Weighted clusters for the spin-1/2 XXZ model on a 1/2-depleted body-centred cubic lattice, Δ = 0.5

Spins 1/2 sit on an infinite body-centred cubic lattice with 1/2 of its sites removed. Its 3D cell has four sites (A1 to A4), and A2(−1,0,0) is A2 shifted by (−1,0,0) cells. Each cell's eight bonds are equivalent, with J = 1: A1–A2, A1–A2(−1,0,0), A1–A4, A1–A4(−1,−1,−1), A2–A3, A2–A3(0,−1,0), A3–A4, A3–A4(0,0,−1).
H = Σ J (SˣᵢSˣⱼ + SʸᵢSʸⱼ + Δ SᶻᵢSᶻⱼ) counts each bond once, with Δ = 0.5 and ħ = 1. Bound the ground-state energy per site, e.

Bounds are rounded outwards (lower ones down, upper ones up). Unless stated otherwise, gaps and percentages come from the printed numbers.

Let t be the mean of ⟨SˣSˣ + SʸSʸ⟩ over the bonds and z that of ⟨SᶻSᶻ⟩ over the bonds. Then e = 2t + z. One bond splits by its total Sᶻ, with levels −0.625, 0.375, 0.125. Term by term, e ≥ −2 × 0.625 = −1.2500.

Any state bounds e from above. These repeat a unit along the given cell vectors, perhaps with commuting or disjoint gates on top, so that interval arithmetic can evaluate them on the infinite lattice.
optimized unit | repeated by | e ≤
four unentangled spins | (1,0,0) (0,1,0) (0,0,1) | −0.5 + 10⁻⁶
four spins with 8 commuting gates exp(−iθSᶻSᶻ), one a bond, in local axes | (1,0,0) (0,1,0) (0,0,1) | −0.5840
one 16-site cluster | (1,2,1) (1,1,−1) (1,0,1) | −0.5587
one 16-site cluster joined by three 4-site gates | (1,2,1) (1,1,−1) (1,0,1) | −0.5913

For Anderson's cluster bound, spread one cell's total couplings, 8 for t and 4 for z, over the matching terms in a cluster, to make an operator W. Averaged over its symmetry copies, ⟨W⟩ = 4e in the ground state, so e ≥ λ/4 for its lowest eigenvalue λ. The weights can be tuned, and other terms added with weights that cancel over equivalent places, since neither changes that average. These are six of 46 clusters tried with tuned weights, each the best trade-off of bound and simplicity in its size range, except V, picked as a weaker contrast:
I, A1 with its four neighbours: A1, A2, A4, A2(−1,0,0), A4(−1,−1,−1)
II, A1 with its four neighbours and two further sites: A1, A2(−1,0,0), A2, A4(−1,−1,−1), A4, A3(−1,−1,0), A3(−1,−1,−1)
III, A1 with its four neighbours and four further sites: A1, A2(−1,0,0), A2, A4(−1,−1,−1), A4, A3(−1,−1,0), A3, A3(−1,−1,−1), A3(0,−1,0)
IV, a square with its eight neighbours: A1, A2, A3, A4, A1(1,0,0), A2(−1,0,0), A2(0,1,0), A3(0,−1,0), A3(0,0,1), A4(0,0,−1), A1(1,1,1), A4(−1,−1,−1)
V, an octagon with four of its 14 neighbours: A1, A2, A3(0,−1,0), A4(0,−1,0), A1(1,0,1), A2(0,0,1), A3(0,0,1), A4, A1(1,0,0), A1(0,−1,0), A1(0,0,1), A1(1,1,1)
VI, a square with its eight neighbours and two further sites: A1, A2, A3, A4, A1(1,0,0), A3(0,−1,0), A2(−1,0,0), A2(0,1,0), A3(0,0,1), A1(1,1,1), A4(0,0,−1), A4(−1,−1,−1), A1(1,1,0), A3(−1,−1,0)

The table has certified lower bounds on e, with the number of free weights in brackets. The gap is from a row's best bound to the best trial state's energy, relative to that energy's magnitude, 0.5913.
cluster | sites | bonds | equal weights | tuned weights | added pair terms | added four-site terms | gap | seconds
I | 5 | 4 | −0.6781 | none free | none free | none free | 15% | <0.1
II | 7 | 7 | −0.7062 | −0.6625 (12) | −0.6511 (28) | −0.6508 (173) | 10% | 0.7
III | 9 | 10 | −0.7091 | −0.6540 (8) | −0.6417 (20) | not run | 8.5% | 0.5
IV | 12 | 12 | −0.6620 | −0.6325 (2) | −0.6278 (4) | not run | 6.2% | 0.9
V | 12 | 12 | −0.7005 | −0.6901 (4) | −0.6639 (16) | not run | 12% | 2
VI | 14 | 16 | −0.6881 | −0.6289 (6) | −0.6202 (28) | not run | 4.9% | 9
On VI, tuned weights close 61% of the gap from −0.6881 and added pair terms 9.0%. The 9 sites of III beat the 12 of V by 0.0222.

Number the sites of IV from 1 to 12. Each row's terms share its weight evenly.
for | terms | equal weight | mean in a ground state of that W | tuned weight
t | 1–2, 1–4, 2–3, 3–4 | 8/3 | −0.209 | 5.2
t | 1–6, 1–12, 2–5, 2–8, 3–7, 3–10, 4–9, 4–11 | 16/3 | −0.329 | 2.8
z | 1–2, 1–4, 2–3, 3–4 | 4/3 | −0.042 | 0.3
z | 1–6, 1–12, 2–5, 2–8, 3–7, 3–10, 4–9, 4–11 | 8/3 | −0.105 | 3.7
Equal weights let t be −0.329 on 1–6 but −0.209 on the equivalent 1–2. Tuning gives these two terms the weights 0.35 and 1.3, and both means become −0.281 in a mixture of the tuned W's lowest states. For total Sᶻ = 0, 1, 2, 3, 4, W's lowest levels are −2.5300, −2.5076, −2.4380, −2.2969, −1.9891, and no other sector goes below the least of them. With these rounded weights, interval Cholesky factorization proves W ≥ −2.5300, so e ≥ −0.6325.

That optimum still tells apart operators that the lattice makes equivalent. Added terms equalize the sets (a) and (b) in turn.
set | added terms | mean just before its turn | weight
(a) | Sᶻ₁Sᶻ₃, Sᶻ₂Sᶻ₄ | 0.0003 | −0.8
(a) | Sᶻ₅Sᶻ₈, Sᶻ₆Sᶻ₁₂, Sᶻ₇Sᶻ₁₀, Sᶻ₉Sᶻ₁₁ | 0.015 | 0.8
(b) | SˣSˣ + SʸSʸ on 1–3, 2–4 | 0.225 | −0.67
(b) | SˣSˣ + SʸSʸ on 5–8, 6–12, 7–10, 9–11 | 0.254 | 0.67
The four earlier weights are now 5.22, 2.78, −0.29, 4.29. With this rounding, W ≥ −2.5119, so e ≥ −0.6280, a gain of 0.0045. With unrounded weights, the two steps bring 40% and 60% of the gain. The table's −0.6278 comes from a separate certificate, with the weights tuned to seven decimals.

The best lower bound is the table's entry for VI with added pair terms, whose certificate isn't printed. So −0.6202 ≤ e ≤ −0.5913, which is 0.0913 to 0.1202 below the unentangled state's −0.5. Quantum Monte Carlo on 864 sites at temperature 1/40 gives an uncertified −0.5939 ± 0.0002, 91% of the way from the lower bound to the upper.
uncertified mean | optimum of cluster VI | best trial state | difference × coefficient in e
t | −0.2779 | −0.2676 | 0.0206
z | −0.0643 | −0.0561 | 0.0082
The last column adds up to 0.0288, which differs from cluster VI's gap of 0.0289 owing to rounding.

Retuning cluster IV, without added terms, at other values of Δ gives these bounds, beside its uncertified means:
Δ | e ≥ | t | z
−0.1 | −0.5627 | −0.29 | −0.05
0.1 | −0.5831 | −0.29 | −0.05
0.3 | −0.6062 | −0.28 | −0.06
0.7 | −0.6633 | −0.27 | −0.08
0.9 | −0.7011 | −0.26 | −0.11
1.3 | −0.8106 | −0.19 | −0.17
Used as a trial state at another Δ, the original ground state has energy e + (2z)(Δ − 0.5), which can't be below that row's bound. Since e ≤ −0.5913, Δ = 1.3 gives z ≥ (−0.8106 + 0.5913)/1.6 ≥ −0.138 and Δ = −0.1 gives z ≤ (−0.5627 + 0.5913)/(−1.2) ≤ −0.023.